A local energy with a node for a sech-type well on the line

(a) A particle on the line has H = −d²/dx² + V with V = −20 sech²x + 16 sech⁴x (ħ²/2m = 1). E₀ < E₁ < … are its levels among even states. Bound the excited level E₁.
(b) As in (a), with V = −36 sech²x + 16 sech⁴x.

Bounds are rounded outwards (lower ones down, upper ones up). Gaps and percentages come from the rounded numbers as printed.

(a) Put y = sech²x ∈ (0, 1], so that y′ = −2y tanh x, tanh²x = 1 − y and V = 16y² − 20y.

Let ξ = P exp(−∫W dx) have one node in x > 0. States that vanish at ξ's node form a subspace of codimension one, on which Barta's argument works on each side, so E₁ ≥ inf U with U = Hξ/ξ = V + W′ − W² + (2WP′ − P″)/P. W is chosen to cancel the pole, and primes mean d/dx.

Take P = y − 7/12 and W = (13/15 − 2y) tanh x. Then
  2WP′ − P″ = −112y/15 + 262y²/15 − 8y³ = (64y/5 − 8y²)(y − 7/12)
  V + W′ − W² = −169/225 − 2456y/225 + 38y²/15 + 4y³
  U = −169/225 + 424y/225 − 82y²/15 + 4y³
  U + 169/225 = 424y/225 − 82y²/15 + 4y³ = 4y(y − 41/60)² + y/60 ≥ 0
so E₁ ≥ −169/225 > −0.752.

Upper bound. The eigenvalues of H on any two-dimensional subspace, its Ritz values, lie above E₀ and E₁ in turn. Take φ = (sech x)^(1/2) and the orthogonal χ = (y − 1/2)φ. Matrix elements are taken as (g, Hh) = ∫(g′h′ + Vgh). Averaging over the normalized φ², ⟨yⁿ⁺¹⟩/⟨yⁿ⟩ = (2n + 1)/(2(n + 1)), so ⟨y⟩ = 1/2, ⟨y²⟩ = 3/8, ⟨y³⟩ = 5/16 and ⟨y⁴⟩ = 35/128. Then
  (φ, Hφ) = ⟨1/4 − 81y/4 + 16y²⟩ = 1/4 − 81/8 + 6 = −31/8
  (φ, Hχ) = ⟨−1/8 + 91y/8 − 117y²/4 + 16y³⟩ = −1/8 + 91/16 − 351/32 + 5 = −13/32
  (χ, Hχ) = ⟨1/16 − 101y/16 + 63y²/2 − 169y³/4 + 16y⁴⟩ = 1/16 − 101/32 + 189/16 − 845/64 + 35/8 = −7/64
  ‖χ‖² = ⟨1/4 − y + y²⟩ = 1/4 − 1/2 + 3/8 = 1/8
The Ritz values solve (E + 31/8)(E + 7/8) = 169/128, so E₀ ≤ −19/8 − √((3/2)² + 169/128) = −19/8 − √914/16 < −4.264 and E₁ ≤ −19/8 + √((3/2)² + 169/128) = √914/16 − 19/8 < −0.485.

So −0.752 ≤ E₁ ≤ −0.485, a gap of 6.6% of the spacing E₁ − E₀ (4.03). Numerically (uncertified) E₁ ≈ −0.6110. On the same scale the lower bound misses it by 3.5%, and the upper by 3.1%.

(b) Put y = sech²x ∈ (0, 1], so that y′ = −2y tanh x, tanh²x = 1 − y and V = 16y² − 36y.

Take P = y − 7/8 and W = (5/2) tanh x. Then
  2WP′ − P″ = 16y² − 14y = 16y(y − 7/8)
  V + W′ − W² = −25/4 − 109y/4 + 16y²
  U = −25/4 − 45y/4 + 16y²
  U + 33/4 = 2 − 45y/4 + 16y² = 16(y − 45/128)² + 23/1024 ≥ 0
so E₁ ≥ −33/4 = −8.25.

Upper bound. Take φ = sech²x and the orthogonal χ = (y − 4/5)φ. Averaging over the normalized φ², ⟨yⁿ⁺¹⟩/⟨yⁿ⟩ = 2(n + 2)/(2n + 5), so ⟨y⟩ = 4/5, ⟨y²⟩ = 24/35, ⟨y³⟩ = 64/105 and ⟨y⁴⟩ = 128/231. Then
  (φ, Hφ) = ⟨4 − 40y + 16y²⟩ = 4 − 32 + 384/35 = −596/35
  (φ, Hχ) = ⟨−16/5 + 40y − 284y²/5 + 16y³⟩ = −16/5 + 32 − 6816/175 + 1024/105 = −208/525
  (χ, Hχ) = ⟨64/25 − 192y/5 + 2416y²/25 − 388y³/5 + 16y⁴⟩ = 64/25 − 768/25 + 57984/875 − 24832/525 + 2048/231 = −448/1375
  ‖χ‖² = ⟨16/25 − 8y/5 + y²⟩ = 16/25 − 32/25 + 24/35 = 8/175
The Ritz values solve (E + 596/35)(E + 392/55) = 5408/1575, so E₀ ≤ −930/77 − √((1906/385)² + 5408/1575) < −17.36 and E₁ ≤ −930/77 + √((1906/385)² + 5408/1575) < −6.79.

So −8.25 ≤ E₁ ≤ −6.79, a gap of 14% of the spacing E₁ − E₀ (10.5). Numerically (uncertified) E₁ ≈ −6.850. On the same scale the lower bound misses it by 13%, and the upper by 0.57%.